BC₃²²⁺ as a puckered square: a lower bound from the local energy of a combination of Slater functions

An electron moves around these fixed nuclei, with positions (x, y, z) in bohr:
  1: charge 5 at (0.436, 0, 0.142)
  2: charge 6 at (0.046, 0.39, −0.112)
  3: charge 6 at (0.046, −0.39, −0.112)
  4: charge 6 at (−0.344, 0, 0.142)
E is the ground-state energy. In atomic units, without the constant repulsion between the nuclei, H = −∇²/2 + V, where V is the sum over the nuclei of −(charge)/(distance from the nucleus). Write Δ for ∇².
A variational calculation with many Gaussians gives E ≈ −48.61 (computed). The task is to prove a lower bound without a basis set.

Terms that are alike share a coefficient, and are written as sums:
  Σ is over all the nuclei
  Σ_B is over nuclei 2 and 3
  Σ_C is over nucleus 4
  Σ_K is over the pairs (1, 2) and (1, 3), 0.61 apart
  Σ_L is over the pairs (2, 4) and (3, 4), 0.61 apart
  Σ_M is over the pair (1, 4), 0.78 apart
  Σ_N is over the pair (2, 3), 0.78 apart
  Σ_U is over the triples (1, 2, 4) and (1, 3, 4)
Inside a sum, a, b and d are the electron's distances from the first, second and third nucleus. So |∇a| = 1 and Δa = 2/a, and c = ∇a·∇b is the cosine of the angle between the directions to the two nuclei. Also r² = x² + y² + z².

For a positive function P, which may have cusps but no kink across a surface, the local energy of φ = P is
  W = Hφ/φ = V − ΔP/(2P).
For any state ψ, integration by parts gives ⟨ψ|H − W|ψ⟩ = ∫|∇ψ − ψ∇φ/φ|²/2 ≥ 0, so E ≥ inf W (Barta's inequality). If P is a linear combination of fixed functions, W ≥ a given bound is one linear constraint on the coefficients for each point, so the best bound comes from linear programs, and needs no integrals. Only a few constraints are active. Adding a multiple of f to P changes W at the rate ((V − W)f − Δf/2)/P. The sum of these rates, weighted by the active constraints' Lagrange multipliers, is the rate at which the best bound starts to change, so it gives the coefficient's sign. The exception is an f that outgrows P far away, as a negative coefficient would then make P negative. Limits are for ε → 0⁺. Where W diverges, the constraint is that its leading coefficient is not negative, and the rates are those of that coefficient. The rates use the printed coefficients. Multipliers and optimized values are only computed. The multipliers add up to 1, apart from those where W diverges, and negligible ones are left out. “Proved” means that P > 0 and W ≥ the bound were verified for all configurations by interval arithmetic on boxes, with 1/r as a coordinate far away, and with each pole bounded through its coefficient. Proved bounds are rounded down, and the gaps and their percentages come from the bounds and E as printed.

Far away, W tends to −k²/2 if P falls off as exp(−kr), so the bound can only approach E if k ≤ √(−2E) ≈ 9.86. Start with equal orbitals on all the nuclei, P = Σ(exp(−8.4a)). At a nucleus, W has a pole with coefficient 8.4/P minus the charge. For one nucleus of each kind:
  nucleus 1: P ≈ 1.014, coefficient 3.284
  nucleus 2: P ≈ 1.014, coefficient 2.284
  nucleus 4: P ≈ 1.014, coefficient 2.284
No pole is negative, and E ≥ −71 is proved, which leaves a gap of 22 to the computed E. W is lowest at (0.03, 0, 0.01), 0.40 from nucleus 4, which is constraint (1).

Each new term comes from a scan of simple ones, with exponents and constants sized from the variational calculation. Every candidate in turn is added, with all the coefficients roughly optimized, and is set aside if that fails or makes them very large. One of the rest is picked by how close its bound comes to the computed E, with a penalty for a long formula. The other candidates shown are sampled afterwards, favouring those that gain, but leaving out any that beat it or nearly tie. Pairs of the candidates shown are tried too, though some may be skipped. A pair is kept only if it looks clearly better than those tried that include the term picked and have no tiny coefficient. These tries are reported only when they are adopted.

Round 1. About 140 candidates are tried for a term βf, including these:
  f = Σ_L((a − b) exp(−8.4a)), Δf = Σ_L((2/a − 16.8(a − b)/a − 2/b + 16.8(c − 1) + 70.56(a − b)) exp(−8.4a)).
  f = Σ_L(exp(−8.4a − 4.2b)), Δf = Σ_L((−16.8/a − 8.4/b + 17.64(5 + 4c)) exp(−8.4a − 4.2b)).
  f = Σ_M((a + b)² exp(−4.2a − 4.2b)), Δf = Σ_M((4(a + b)/a − 8.4(a + b)²/a + 4(a + b)/b − 8.4(a + b)²/b + 4(1 + c) − 33.6(1 + c)(a + b) + 35.28(1 + c)(a + b)²) exp(−4.2a − 4.2b)). It outgrows P far away, so β ≥ 0.
  f = Σ_U(exp(−2.8a − 2.8b − 2.8d)).
  f = Σ_B(a exp(−8.4a)), Δf = Σ_B((2/a − 33.6 + 70.56a) exp(−8.4a)). It outgrows P far away, so β ≥ 0.
With all the coefficients optimized again:
  f | rate at (1) | best β | bound
  Σ_L((a − b) exp(−8.4a)) | 4.8 | 0.94 | −66.8
  Σ_L(exp(−8.4a − 4.2b)) | 0.63 | 2.6 | −70.4
  Σ_M((a + b)² exp(−4.2a − 4.2b)) | 3.9 | 13 | −58.8
  Σ_U(exp(−2.8a − 2.8b − 2.8d)) | 15 | 9.1 | −53.6
  Σ_B(a exp(−8.4a)) | 3.0 | 2.3 | −66.7
Keep Σ_U(exp(−2.8a − 2.8b − 2.8d)), so that P = Σ(exp(−8.4a)) + β Σ_U(exp(−2.8a − 2.8b − 2.8d)).
With β = 9, E ≥ −53.7 is proved, which leaves a gap of 5.1.
At the optimum, the active constraint is:
  (1) (−0.36, 0, −0.07), 0.21 from nucleus 4: multiplier 1

Round 2. About 140 candidates are tried for a term γf, including these:
  f = Σ_K((a − b)² exp(−4.2a − 4.2b)), Δf = Σ_K((4(a − b)/a − 8.4(a − b)²/a − 4(a − b)/b − 8.4(a − b)²/b + 4(1 − c) + 35.28(1 + c)(a − b)²) exp(−4.2a − 4.2b)).
  f = Σ_L(exp(−7.5a − 7.5b)), Δf = Σ_L((−15/a − 15/b + 112.5(1 + c)) exp(−7.5a − 7.5b)).
  f = Σ_L((a + b) exp(−4.2a − 4.2b)), Δf = Σ_L((2/a − 8.4(a + b)/a + 2/b − 8.4(a + b)/b − 16.8(1 + c) + 35.28(1 + c)(a + b)) exp(−4.2a − 4.2b)). It outgrows P far away, so γ ≥ 0.
  f = Σ_L(exp(−4.2a − 4.2b)/(a + b)), Δf = Σ_L((−8.4/(a(a + b)) − 8.4/(b(a + b)) + 35.28(1 + c)/(a + b) − 2/(a(a + b)²) − 2/(b(a + b)²) + 16.8(1 + c)/(a + b)² + 4(1 + c)/(a + b)³) exp(−4.2a − 4.2b)).
  f = r² exp(−8.4√(0.05 + r²)), Δf = (6 + 70.56r⁴/(0.05 + r²) + 8.4r⁴/((0.05 + r²)√(0.05 + r²)) − 58.8r²/√(0.05 + r²)) exp(−8.4√(0.05 + r²)). It outgrows P far away, so γ ≥ 0.
With all the coefficients optimized again:
  f | rate at (1) | best γ | bound
  Σ_K((a − b)² exp(−4.2a − 4.2b)) | −0.025 | −3.2 | −53.6
  Σ_L(exp(−7.5a − 7.5b)) | −0.13 | −1.1 | −53.5
  Σ_L((a + b) exp(−4.2a − 4.2b)) | 1.6 | 1.8 | −52.9
  Σ_L(exp(−4.2a − 4.2b)/(a + b)) | 0.63 | 0.27 | −53.6
  r² exp(−8.4√(0.05 + r²)) | 0.11 | 7.1 | −53.1
Keep Σ_L((a + b) exp(−4.2a − 4.2b)), so that P = Σ(exp(−8.4a)) + β Σ_U(exp(−2.8a − 2.8b − 2.8d)) + γ Σ_L((a + b) exp(−4.2a − 4.2b)).
With γ = 2 and β = 7, E ≥ −52.9 is proved, which leaves a gap of 4.3.
At the optimum, the active constraint is:
  (1) (0.07, 0.24, −0.18), 0.17 from nucleus 2: multiplier 1

Round 3. So far k = 8.4. Try other values in P = Σ(exp(−ka)) + β Σ_U(exp(−ka/3 − kb/3 − kd/3)) + γ Σ_L((a + b) exp(−0.5ka − 0.5kb)), with k/3 rounded up to two digits, optimizing the coefficients for each:
  k = 7: −53.68
  k = 7.8: −52.90
  k = 8.4: −52.88
  k = 8.5: −52.92
  k = 9.2: −55.00
  k = 9.8: −58.79
So k stays at 8.4.

Round 4. About 140 candidates are tried for a term δf, including these:
  f = Σ_N((a − b) exp(−8.4a) + (b − a) exp(−8.4b)), Δf = Σ_N((2/a − 16.8(a − b)/a − 2/b + 16.8(c − 1) + 70.56(a − b)) exp(−8.4a) + (−2/a + 2/b − 16.8(b − a)/b + 16.8(c − 1) + 70.56(b − a)) exp(−8.4b)).
  f = Σ_L(exp(−8.4a)/(1 + b)), Δf = Σ_L((−16.8/(a(1 + b)) + 70.56/(1 + b) − 2/(b(1 + b)²) + 16.8c/(1 + b)² + 2/(1 + b)³) exp(−8.4a)).
  f = Σ_K((b² − a²) exp(−15b)), Δf = Σ_K((30a²/b − 90b − 225a² + 60ac + 225b²) exp(−15b)).
  f = Σ_M((b − a) exp(−8.4b)), Δf = Σ_M((−2/a + 2/b − 16.8(b − a)/b + 16.8(c − 1) + 70.56(b − a)) exp(−8.4b)).
  f = Σ_C(a² exp(−15a)), Δf = Σ_C((6 − 90a + 225a²) exp(−15a)).
  f = Σ_N(exp(−4.2a − 4.2b)/(a + b)), Δf = Σ_N((−8.4/(a(a + b)) − 8.4/(b(a + b)) + 35.28(1 + c)/(a + b) − 2/(a(a + b)²) − 2/(b(a + b)²) + 16.8(1 + c)/(a + b)² + 4(1 + c)/(a + b)³) exp(−4.2a − 4.2b)).
  f = Σ_K(exp(−4.2a − 4.2b)), Δf = Σ_K((−8.4/a − 8.4/b + 35.28(1 + c)) exp(−4.2a − 4.2b)).
With all the coefficients optimized again:
  f | rate at (1) | best δ | bound
  Σ_N((a − b) exp(−8.4a) + (b − a) exp(−8.4b)) | 4.1 | 0.34 | −51.9
  Σ_L(exp(−8.4a)/(1 + b)) | 0.84 | 0.29 | −52.7
  Σ_K((b² − a²) exp(−15b)) | 2.6 | 0.31 | −52.2
  Σ_M((b − a) exp(−8.4b)) | 0.095 | no gain (meaning under about 1% of what is left to gain)
  Σ_C(a² exp(−15a)) | −0.0055 | no gain
  Σ_N(exp(−4.2a − 4.2b)/(a + b)) | 1.8 | 0.55 | −52.3
  Σ_K(exp(−4.2a − 4.2b)) | 0.36 | 0.47 | −52.8
Keep Σ_N((a − b) exp(−8.4a) + (b − a) exp(−8.4b)), so that P = Σ(exp(−8.4a)) + β Σ_U(exp(−2.8a − 2.8b − 2.8d)) + γ Σ_L((a + b) exp(−4.2a − 4.2b)) + δ Σ_N((a − b) exp(−8.4a) + (b − a) exp(−8.4b)).
With δ = 0.3, γ = 2 and β = 6, E ≥ −52 is proved, which leaves a gap of 3.4.

So far, P = Σ(exp(−8.4a)) + 6 Σ_U(exp(−2.8a − 2.8b − 2.8d)) + 2 Σ_L((a + b) exp(−4.2a − 4.2b)) + 0.3 Σ_N((a − b) exp(−8.4a) + (b − a) exp(−8.4b))
gives E ≥ −52. The gap is 7.0% of the binding energy, −E.

The search went further. Those steps are left out, as each gained little or was not proved, but they did lead to a better bound. The best one proved is E ≥ −51.6, which leaves a gap of 3.0, and comes from
  P = Σ(exp(−8.4a)) + 5.2 Σ_U(exp(−2.8a − 2.8b − 2.8d)) + 2 Σ_L((a + b) exp(−4.2a − 4.2b)) + 0.37 Σ_N((a − b) exp(−8.4a) + (b − a) exp(−8.4b)) + 3x² exp(−8.4√(0.2 + r²))/(0.2 + r²).